Moment bounds for ions of spin 1/2 and 3/2 joined by a ligand at 95°

The cluster has six orbitals and eight electrons, with model parameters in eV:
- ion A: orbital d₁ at ε = 1; U = 4
- ligand L: orbitals x and y at ε = −6; U = 3, J = 0.6
- ion B: orbitals d₁, d₂ and d₃ at ε = −4.6; U = 4, J = 0.6
Each atom has Σ εᵢnᵢ + U Σ nᵢ↑nᵢ↓, plus Kanamori's (U − 5J/2)nᵢnⱼ − 2J Sᵢ·Sⱼ + J(c†ᵢ↑c†ᵢ↓cⱼ↓cⱼ↑ + h.c.) for each pair of its orbitals. The hopping −t Σσ (c†ᵢσ cⱼσ + h.c.) has t = 0.88 for A(d₁)–L(x); t = −0.88 for B(d₁)–L(x); t = 0.81 for A(d₁)–L(y) and B(d₁)–L(y).

E(S) is this finite model's lowest energy with total spin S, measured from −18.2 eV, the rounded minimum without hopping. Do high-degree operators on single atoms or bilinears between atoms give the better lower bound?

Bounds are rounded outwards (lower ones down, upper ones up). Gaps and percentages come from the printed numbers, and those marked ≤ are rounded up.

Writing n(s) for n electrons with spin s, the interacting atoms have these lowest energies at and near their fillings:
- A: 0(0) at 0; 1(1/2) at 1; 2(0) at 6
- L: 2(0) at −9.6; 2(1) at −10.8; 3(1/2) at −12; 4(0) at −12
- B: 2(0) at −5.8; 2(1) at −7; 3(1/2) at −5.4; 3(3/2) at −7.2; 4(0) at −1; 4(1) at −2.2

Without hopping, a lowest state has 1(1/2) on A, 4(0) on L and 3(3/2) on B, at 1 − 12 − 7.2. With it, numerical eigenvectors give E(0) ≤ 1.0414, E(1) ≤ −0.53910 and E(2) ≤ −0.54002. For certified lower bounds we minimize ⟨H⟩ over symmetric moments that make ⟨X†Y⟩ positive semidefinite for X and Y in one list for the whole cluster, in a state annihilated by Σnᵢ − 8, by the total Sᶻ − S and S⁺, and by operators that lead to an impossible sector. The list always has 1, c, c† and the bilinears within each atom.

One route adds the bilinears between atoms, which gives the D, Q and G conditions. The other makes each interacting atom's density matrix positive, and adds the spin-½ parts of its cubic operators c†cc and quintic ones c†c†ccc, with adjoints, in which just one orbital, a hopping one, appears an odd number of times. For example, with L's orbitals numbered in order, the commutator of c₁↑ with that atom's energy is −6c₁↑ + 3n₁↓c₁↑ + 1.2n₂↑c₁↑ + 1.8n₂↓c₁↑ − 0.6S⁻₂c₁↓ + 0.6c†₁↓c₂↓c₂↑. Spin dressing adds Sᶻc↑ + S⁻c↓, with an ion's spin and another atom's hopping electron.

constraints | moments for each S | seconds | E(1) ≥ | E(2) ≥ | gap/|E(1)|
atomic density matrices | 165, 165 | 0.3 | −0.5962 | −0.5426 | 11%
those + cubic | 315, 315 | 1 | −0.5532 | −0.54003 | 2.6%
those + cubic + quintic | 827, 827 | 5.0 | −0.5524 | −0.54003 | 2.5%
DQG | 278, 278 | 0.3 | −0.53911 | −0.54003 | ≤0.01%
DQG + atomic density matrices | 323, 323 | 1 | −0.53911 | −0.54003 | ≤0.01%
both routes | 923, 923 | 9.0 | −0.53911 | −0.54003 | ≤0.01%
both + spin dressing | 1227, 1227 | 19 | −0.53911 | −0.54003 | ≤0.01%

For the triplet, which hopping takes down to −0.539 eV, DQG ends within 0.01 meV, while the atomic route leaves 13.3 meV. The trial states put the triplet 0.92 meV above the quintet, and the table proves at least 0.91 meV. These are some uncertified optimal moments for S = 1, each rounded on its own, where a hop is Σσ (c†c + h.c.).

mean of | first row | with cubic | DQG | last row | trial state, symmetrized
electrons in A(d₁) | 1.000 | 1.024 | 1.048 | 1.048 | 1.048
electrons in L(x) | 1.906 | 1.943 | 1.948 | 1.948 | 1.948
electrons in L(y) | 1.975 | 1.953 | 1.957 | 1.957 | 1.957
electrons in B(d₁) | 1.000 | 1.041 | 1.048 | 1.048 | 1.048
electrons in B(d₂) | 1.060 | 1.019 | 1.000 | 1.000 | 1.000
spin squared on A | 0.750 | 0.732 | 0.714 | 0.714 | 0.714
spin squared on B | 3.541 | 3.610 | 3.666 | 3.666 | 3.666
hop A(d₁)–L(x) | 0.535 | 0.342 | 0.318 | 0.318 | 0.318
hop A(d₁)–L(y) | 0.156 | 0.303 | 0.284 | 0.284 | 0.284
hop L(x)–B(d₁) | −0.533 | −0.330 | −0.318 | −0.318 | −0.318
hop L(y)–B(d₁) | 0.154 | 0.292 | 0.284 | 0.284 | 0.284
spin product of A and B | −1.127 | −1.154 | −1.171 | −1.171 | −1.171

Scaling every hopping changes the comparison as follows, leaving out S = 2 (within 1 meV throughout).

S | factor | E(S) ≤ | with cubic | gap | DQG | gap
1 | 0.25 | −0.035616 | −0.035677 | 0.17% | −0.035617 | ≤0.01%
1 | 0.5 | −0.14077 | −0.14173 | 0.68% | −0.14078 | ≤0.01%
1 | 2 | −1.89148 | −2.066 | 9.2% | −1.89151 | ≤0.01%
1 | 4 | −6.8643 | −7.041 | 2.6% | −6.8658 | 0.022%